Bounds on the spread of a π₁ hole in sydnone

Sydnone, C₂H₂N₂O₂, is the planar ring O–N–NH–CH–C(O), numbered 1 to 5 in that order, with O6 on C5. The ring atoms lie on a circle in the yz plane, with z pointing from its centre to O1 and numbers increasing from +z towards +y, and outside bonds are radial. It has O1–N2 = 1.35, N2–N3 = 1.29, N3–C4 = 1.34, C4–C5 = 1.45, C5–O1 = 1.41, C5–O6 = 1.20, N–H = 1.01 and C–H = 1.09 Å. Ĥ is the Coulomb Hamiltonian of 8 π electrons (36 more are frozen) in 6 orbitals: π₁² π₂² π₃² π₄² of Hartree–Fock (RHF) in cc-pVDZ, and the 2 virtual π combinations closest to the STO-3G space. Its rounded integrals define a finite-basis problem, not the continuum one. Energies are in eV, with totals counted from E(RHF) = −335.411 Eh. The Fock levels are π₁ −19.72 (32% on O1), π₂ −15.59 (38% on N3), π₃ −14.19 (41% on O6), π₄ −8.71 (42% on C4), π₅ 3.61 (35% on N2) and π₆ 8.47 (52% on C5). Percentages are uncertified weights of orbitals on atoms and, below, of vectors in excitations i → a of the RHF determinant (only the largest are listed).

ψ is the lowest of 105 ¹A′ states (in Cs). An electron is suddenly removed from π₁. Bound the probability F(t) that the ion is left less than t above ψ, from k Lanczos steps on the normalized hole state. Their diagonal and off-diagonal elements a_k and b_k are fixed by its first 2k energy moments (ψ comes from an untimed, verified diagonalization). Bounds are rounded outwards. Widths are taken from the printed bounds; other table entries, intermediate steps and diagnostics use unrounded values.

The π₁ spin orbital has occupation 0.9937, and its hole spreads over 210 ²A″ states with mean a₁ = 19.611, against Koopmans' 19.72. The variance, b₁² = 4.598², is 17% π₂² → π₅, 15% π₃ π₄ → π₅ and 14% π₁ π₄ → π₅. By Cantelli, F(12) ≤ 4.598²/(4.598² + 7.611²) ≈ 0.268 and F(36) ≥ 16.389²/(4.598² + 16.389²) ≈ 0.927.

With a₂ = 26.605 and b₂ = 9.189, the orthonormal polynomials at t = 24 are p₁ = 4.389/4.598 = 0.9545 and p₂ = (−2.605×0.9545 − 4.598)/9.189 = −0.7710. So a line at 24 can hold at most 1/(1 + 0.9545² + 0.7710²) ≈ 0.400. It does so when the Lanczos matrix is extended to 3×3 with the diagonal element 24 − 9.189×0.9545/(−0.7710) ≈ 35.4, which gives the rounded weights 0.5876 at 16.1, 0.3991 at 24 and 0.0133 at 41.5. By the Chebyshev–Markov–Stieltjes inequalities, its weight below t, without and with that line, encloses the true one: F(24) is in [0.587, 0.987]. No gap is needed.

The chain goes on with (a, b) = (33.0, 12.9), (38.7, 16.1), …, and 32 steps take 5 ms. The table bounds F(t), and its last row the most that any cell of a fine partition of the energy axis can hold:
t | k = 1 | k = 2 | k = 4 | k = 8 | k = 16 | k = 32
12 | [0, 0.268] | [0, 0.121] | [0, 0.056] | [0, 0.031] | [0, 0.010] | [0, 0.001]
16 | [0, 0.619] | [0, 0.562] | [0.002, 0.527] | [0.057, 0.366] | [0.088, 0.319] | [0.178, 0.181]
18 | [0, 0.891] | [0.003, 0.872] | [0.103, 0.748] | [0.137, 0.692] | [0.247, 0.524] | [0.352, 0.363]
20 | [0.007, 1] | [0.183, 0.940] | [0.271, 0.896] | [0.384, 0.843] | [0.453, 0.814] | [0.599, 0.734]
22 | [0.212, 1] | [0.426, 0.968] | [0.460, 0.955] | [0.599, 0.903] | [0.728, 0.857] | [0.789, 0.833]
24 | [0.476, 1] | [0.587, 0.987] | [0.648, 0.974] | [0.732, 0.939] | [0.805, 0.883] | [0.831, 0.859]
28 | [0.768, 1] | [0.771, 1] | [0.845, 0.992] | [0.868, 0.987] | [0.900, 0.980] | [0.925, 0.974]
36 | [0.927, 1] | [0.957, 1] | [0.968, 1] | [0.979, 0.998] | [0.984, 0.995] | [0.987, 0.992]
any one line | ≤ 1 | ≤ 0.89 | ≤ 0.65 | ≤ 0.57 | ≤ 0.42 | ≤ 0.29

Diagonalization (uncertified) finds the main lines 0.13 at 15.04 (42% π₂ hole), 0.17 at 16.73 (29% π₃ π₄ → π₅), 0.24 at 19.17 (31% π₄² → π₆) and 0.14 at 20.66 (21% π₃ π₄ → π₅). The widest interval left, at t = 20, is 0.66 eV from the line at 20.66. At k = 16, the moments prove that no state of the ion holds half of the π₁ hole, so the orbital picture fails for it.

For each hole, the same bounds on F at a window's two ends bound the weight in it:
hole | occupation | a₁ | b₁ | k | heaviest Ritz line | window | weight in it
π₁ | 0.994 | 19.61 | 4.60 | 32 | 0.187 at 18.87 | 17 to 21 | [0.352, 0.479]
π₂ | 0.987 | 15.73 | 4.53 | 32 | 0.451 at 15.04 | 13 to 17 | [0.505, 0.528]
π₃ | 0.986 | 14.61 | 4.65 | 32 | 0.578 at 12.63 | 11 to 15 | [0.744, 0.757]
π₄ | 0.953 | 9.40 | 4.37 | 32 | 0.928 at 8.26 | 6 to 10 | [0.928, 0.929]